An organic radical with 15 nuclei, in a field

An electron spin 1/2 has H = 100 Sᶻ + Σ A S·I (model values, MHz) with 2 × ¹⁴N (I = 1, A = 60), 3 × ¹³C (I = 1/2, A = 24), 6 × ²H (I = 1, A = 8) and 4 × ¹³C (I = 1/2, A = 1). Bound the lowest energy E at M = Sᶻ + Σ Iᶻ = −7, 0 and 6.

Bounds are rounded outwards (lower ones down, upper ones up), and the pieces' minima and the coefficients in Hψ/ψ are rounded down. Gains and percentages come from the printed bounds.

A star of bonds has no sign problem, so by Perron–Frobenius each group's total spin K is maximal in the lowest state, K = (2, 3/2, 6, 2). Give each a piece A S·K + βSᶻ − μm, with m = Sᶻ + Kᶻ. These sum to H − μM if Σβ = 100 + 3μ, and then E ≥ μM + the sum of their minima. Their lower Breit–Rabi levels are −A/4 − μm − ½√(A²(K+½)² + 2Aβm + β²), or AK/2 ± β/2 − μm in the stretched states m = ±(K+½). With μ = 0, β = (68, 31, 0, 1) gives E ≥ −114.202 − 40.472 − 28.000 − 1.851 = −184.525 at every M.

Barta's bound is E ≥ min Hψ/ψ for any ψ > 0, with the off-diagonal elements made negative. View a group as 2K qubits with n up, and take ψ = Π zⁿ. To the diagonal energy, flip-flops add −Σ|A|z(2K − n)/2 with the electron up, and −Σ|A|n/(2z) with it down.

M = −7. The basis state Sᶻ = −1/2, Kᶻ = (2, −1/2, −6, −2) gives E ≤ −(100 + 60×2 − 24×1/2 − 8×6 − 1×2)/2 = −79. With μ = −5 the minima are:
  A = 60, β = 25, at m = −1/2: −15 − 2.5 − ½√(150² − 1500 + 25²) ≥ −91.028
  A = 24, β = 20, at m = 0: −6 − ½√(48² + 20²) ≥ −32.000
  A = 8, β = 43, at m = −9/2: −2 − 22.5 − ½√(52² − 3096 + 43²) ≥ −43.586
  A = 1, β = −3, at m = −3/2: −0.25 − 7.5 − ½√(2.5² + 9 + 3²) ≥ −10.213
So E ≥ −91.028 − 32.000 − 43.586 − 10.213 + 35 = −141.827. With z = (1.1, 0.57, 0.14, 1), Hψ/ψ is at least:
  electron up, Σn = 4: −214.24 + 63n₁ + 18.84n₂ + 4.56n₃ + n₄, least at (0, 0, 0, 4): −210.24
  electron down, Σn = 5: 53 − 57.273n₁ − 33.053n₂ − 32.572n₃ − n₄, least at (4, 1, 0, 0): −209.145
So E ≥ −210.24 by Barta. Diagonalizing 84 states certifies [−119.980, −119.979], with ⟨Kᶻ⟩ ≈ (0.47, −0.26, −5.05, −2.00).

M = 0. The basis state Sᶻ = −1/2, Kᶻ = (2, 3/2, −1, −2) gives E ≤ −(100 + 60×2 + 24×3/2 − 8×1 − 1×2)/2 = −123. With μ = −3 the minima are:
  A = 60, β = 23, at m = 3/2: −15 + 4.5 − ½√(150² + 4140 + 23²) ≥ −92.916
  A = 24, β = 15, at m = 1: −6 + 3 − ½√(48² + 720 + 15²) ≥ −31.500
  A = 8, β = 53, at m = −1/2: −2 − 1.5 − ½√(52² − 424 + 53²) ≥ −39.169
  A = 1, β = 0, at m = −5/2 (stretched): 1 + 0 − 7.5 ≥ −6.500
So E ≥ −92.916 − 31.500 − 39.169 − 6.500 = −170.085. With z = (1.3, 1.3, 1.3, 1), Hψ/ψ is at least:
  electron up, Σn = 11: −320.2 + 69n₁ + 27.6n₂ + 9.2n₃ + n₄, least at (0, 0, 7, 4): −251.8
  electron down, Σn = 12: 53 − 53.077n₁ − 21.231n₂ − 7.077n₃ − n₄, least at (4, 3, 5, 0): −258.386
So E ≥ −258.386 by Barta. Diagonalizing 200 states certifies [−147.70, −147.69], with ⟨Kᶻ⟩ ≈ (1.55, 1.07, −0.26, −1.99).

M = 6. The basis state Sᶻ = −1/2, Kᶻ = (2, 3/2, 5, −2) gives E ≤ −(100 + 60×2 + 24×3/2 + 8×5 − 1×2)/2 = −147. With μ = −1 the minima are:
  A = 60, β = 53, at m = 3/2: −15 + 1.5 − ½√(150² + 9540 + 53²) ≥ −106.840
  A = 24, β = 25, at m = 1: −6 + 1 − ½√(48² + 1200 + 25²) ≥ −37.129
  A = 8, β = 16, at m = 9/2: −2 + 4.5 − ½√(52² + 1152 + 16²) ≥ −29.563
  A = 1, β = 3, at m = −5/2 (stretched): 1 − 1.5 − 2.5 ≥ −3.000
So E ≥ −106.840 − 37.129 − 29.563 − 3.000 − 6 = −182.532. With z = (1.6, 2.2, 8.7, 1), Hψ/ψ is at least:
  electron up, Σn = 17: −743.8 + 78n₁ + 38.4n₂ + 38.8n₃ + n₄, least at (0, 3, 10, 4): −236.6
  electron down, Σn = 18: 53 − 48.75n₁ − 17.455n₂ − 4.46n₃ − n₄, least at (4, 3, 11, 0): −243.425
So E ≥ −243.425 by Barta. Diagonalizing 116 states certifies [−163.3095, −163.3094], with ⟨Kᶻ⟩ ≈ (1.91, 1.44, 5.09, −2.00).

Each bound's distance from the upper end of E's enclosure, relative to that end's gain below the basis state. The last two bounds optimize a log ψ that is quadratic in the n's:
M | gain | pieces | Barta | quadratic, lower | quadratic, upper
−7 | 40.979 | 53% | 220% | −122.72 (6.7%) | −119.916 (0.15%)
0 | 24.69 | 91% | 448% | −153.61 (24%) | −147.40 (1.2%)
6 | 16.3094 | 118% | 491% | −166.85 (22%) | −163.3069 (0.015%)